Ground state of a quantum graph with two independent loops and four Dirichlet ends

The wires are AB, AE, BC, CD, CF, DE, EF, AO, BO, DO, FO of length 1. On each, the Hamiltonian is −d²/dx². At an end marked O, ψ = 0. At the vertices A to F, ψ is continuous and its outgoing slopes add up to zero. Bound the lowest level λ₁.

Bounds are rounded outwards (lower ones down, upper ones up), and the tabulated energies are rounded up. Gaps come from the printed bounds.

The total length is 11, and every point has two routes to O that share no wire, so rearrangement onto an interval gives λ₁ ≥ π²/121 ≥ 0.0815.

The torsion function w solves −w″ = 1. Its vertex values, named after the vertices, obey Σ(own − neighbour's)/ℓ = Σℓ/2, summed over a vertex's wires, of lengths ℓ:

6A − 2B − 2E = 3
−2A + 6B − 2C = 3
−2B + 6C − 2D − 2F = 3
−2C + 6D − 2E = 3
−2A − 2D + 6E − 2F = 3
−2C − 2E + 6F = 3

So (A, B, C, D, E, F) = (30, 30, 39, 33, 39, 33)/14.

wire | ℓ | w, with x from the first end | maximum | ∫w | ∫w²
AB | 1 | 15/7 + x/2 − x²/2 | 2.268 at x = 1/2 | 2.2262 | 4.9573
AE | 1 | 15/7 + 8x/7 − x²/2 | 39/14 at E | 107/42 | 6.5262
BC | 1 | 15/7 + 8x/7 − x²/2 | 39/14 at C | 107/42 | 6.5262
CD | 1 | 39/14 + x/14 − x²/2 | 2.788 at x = 1/14 | 2.6548 | 7.0645
CF | 1 | 39/14 + x/14 − x²/2 | 2.788 at x = 1/14 | 2.6548 | 7.0645
DE | 1 | 33/14 + 13x/14 − x²/2 | 2.788 at x = 13/14 | 2.6548 | 7.0645
EF | 1 | 39/14 + x/14 − x²/2 | 2.788 at x = 1/14 | 2.6548 | 7.0645
AO | 1 | 15/7 − 23x/14 − x²/2 | 15/7 at A | 1.1548 | 1.7175
BO | 1 | 15/7 − 23x/14 − x²/2 | 15/7 at B | 1.1548 | 1.7175
DO | 1 | 33/14 − 13x/7 − x²/2 | 33/14 at D | 53/42 | 2.0568
FO | 1 | 33/14 − 13x/7 − x²/2 | 33/14 at F | 53/42 | 2.0568

For a positive function, the least value of −w″/w is a lower bound (Barta), so λ₁ ≥ 1/max w ≥ 0.3586. As a trial state, w gives λ₁ ≤ ∫w/∫w² ≈ 22.774/53.816, at most 0.4232.

A bound on λ₂ comes from the trace of the Green function. Between vertices it is the inverse R of the conductance matrix, and 231R has the lower triangle

A: 114
B: 51 114
C: 39 60 141
D: 33 33 66 121
E: 60 39 57 66 141
F: 33 33 66 44 66 121

Setting ψ = 0 at all vertices lowers no level, and reduces Σ1/λₙ by T = Σℓ(Rᵤᵤ + Rᵤᵥ + Rᵥᵥ)/3 = (279 + 315 + 315 + 328 + 328 + 328 + 328 + 114 + 114 + 121 + 121)/693 = 299/77. It leaves the lowest levels π² and π². So 1/λ₁ ≤ T + 1/π², or λ₁ ≥ 0.2509, and 1/λ₂ ≤ T + 2/π² − 1/0.4232, or λ₂ ≥ 0.58.

The energy of w is 22.774/53.816 ≈ 0.42318, and its variance is 11/53.816 − 0.42318² ≈ 0.02532. Temple's bound is 0.42318 − 0.02532/(0.58 − 0.42318), so λ₁ ≥ 0.2617, no better than Barta's 0.3586. Each further step solves −v″ = w and replaces w by v. The table gives its energy and variance, and Temple's bound both with λ₂ ≥ 0.58 and with λ₂ ≥ 1.71, which an exact count of levels proves.

step | upper | variance | lower, with 0.58 | with 1.71 | smaller gap/upper | time so far
1 | 0.4232 | 0.02532 | 0.2617 | 0.4035 | 4.7% | <1 ms
2 | 0.420316 | 0.0001113 | 0.419618 | 0.420229 | 0.021% | 2 ms
3 | 0.4202616 | 4.06×10⁻⁶ | 0.4202361 | 0.4202584 | 0.00076% | 3 ms
4 | 0.420258722 | 2.32×10⁻⁷ | 0.42025726 | 0.42025854 | 4.3×10⁻⁵% | 5 ms